Testing a trial state with one node for a well between two plateaus

A particle on the line has H = −d²/dx² + V with V = 4 tanh³x + 12 tanh²x (ħ²/2m = 1). E₀ < E₁ < … are its levels. Put t = tanh x ∈ (−1, 1), so that t′ = 1 − t² and V = 4t³ + 12t², which tends to 8 on the left and 16 on the right. The state ψ = (1/6 + t)φ with φ = e^(−x/2) sech³x has as many nodes as the eigenfunction of E₁, and mean energy C. Prove or refute the claim E₁ ≤ C.

Bounds are rounded outwards (lower ones down, upper ones up). Gaps and percentages come from the rounded numbers as printed.

The variational principle covers the trial state only if it is orthogonal to the exact lowest state. Here ψ′/φ = −4t² − t + 11/12. Averaging over the normalized φ², (n + 6)⟨tⁿ⁺¹⟩ = n⟨tⁿ⁻¹⟩ − ⟨tⁿ⟩, so ⟨t⟩ = −1/6, ⟨t²⟩ = 1/6, ⟨t³⟩ = −1/16, ⟨t⁴⟩ = 1/16 and ⟨t⁵⟩ = −1/32. Then
  norm = ⟨t² + t/3 + 1/36⟩ = 1/6 − 1/18 + 1/36 = 5/36
  kinetic = ⟨16t⁴ + 8t³ − 19t²/3 − 11t/6 + 121/144⟩ = 1 − 1/2 − 19/18 + 11/36 + 121/144 = 85/144
  potential = ⟨4t⁵ + 40t⁴/3 + 37t³/9 + t²/3⟩ = −1/8 + 5/6 − 37/144 + 1/18 = 73/144
so C = (85/144 + 73/144)/(5/36) = 79/10 = 7.9.

The Rosen–Morse potential V₀ = 266t²/25 + 56t/25 has levels eₙ = 266/25 − (14/5 − n)² − (784/625)/(14/5 − n)² while 14/5 − n > 2√7/5, and a continuum from 42/5. Since
  V − V₀ + 9/20 = 4t³ + 34t²/25 − 56t/25 + 9/20 = (t − 1/3)²(4t + 302/75) + 7/2700 ≥ 0
min–max gives E₁ ≥ 14201/2025 − 9/20 = 53159/8100.

A second Ritz value is always an upper bound. Take φ = e^(−2x/3) (sech x)^(5/3) and the orthogonal χ = (t + 2/5)φ. Matrix elements are taken as (g, Hh) = ∫(g′h′ + Vgh). Averaging over the normalized φ², (n + 10/3)⟨tⁿ⁺¹⟩ = n⟨tⁿ⁻¹⟩ − (4/3)⟨tⁿ⟩, so ⟨t⟩ = −2/5, ⟨t²⟩ = 23/65, ⟨t³⟩ = −31/130, ⟨t⁴⟩ = 269/1235 and ⟨t⁵⟩ = −461/2717. Then
  (φ, Hφ) = ⟨4t³ + 133t²/9 + 20t/9 + 4/9⟩ = −62/65 + 3059/585 − 8/9 + 4/9 = 249/65
  (φ, Hχ) = ⟨4t⁴ + 812t³/45 + 44t²/5 − t/3 − 22/45⟩ = 1076/1235 − 12586/2925 + 1012/325 + 2/15 − 22/45 = −4158/6175
  (χ, Hχ) = ⟨4t⁵ + 1004t⁴/45 + 3904t³/225 − 16t²/75 − 88t/45 + 121/225⟩ = −1844/2717 + 270076/55575 − 60512/14625 − 368/4875 + 176/225 + 121/225 = 437409/339625
  ‖χ‖² = ⟨t² + 4t/5 + 4/25⟩ = 23/65 − 8/25 + 4/25 = 63/325
The Ritz values solve (E − 249/65)(E − 6943/1045) = 274428/117325, so E₀ ≤ 14230/2717 − √((19109/13585)² + 274428/117325) < 3.160 and E₁ ≤ 14230/2717 + √((19109/13585)² + 274428/117325) < 7.316. That is less than C, so the claim is true here.

So 6.562 ≤ E₁ ≤ 7.316, a gap of 17% of the spacing E₁ − E₀ (4.36). Numerically (uncertified) E₁ ≈ 7.2933. On the same scale the lower bound misses it by 17%, and the upper by 0.52%.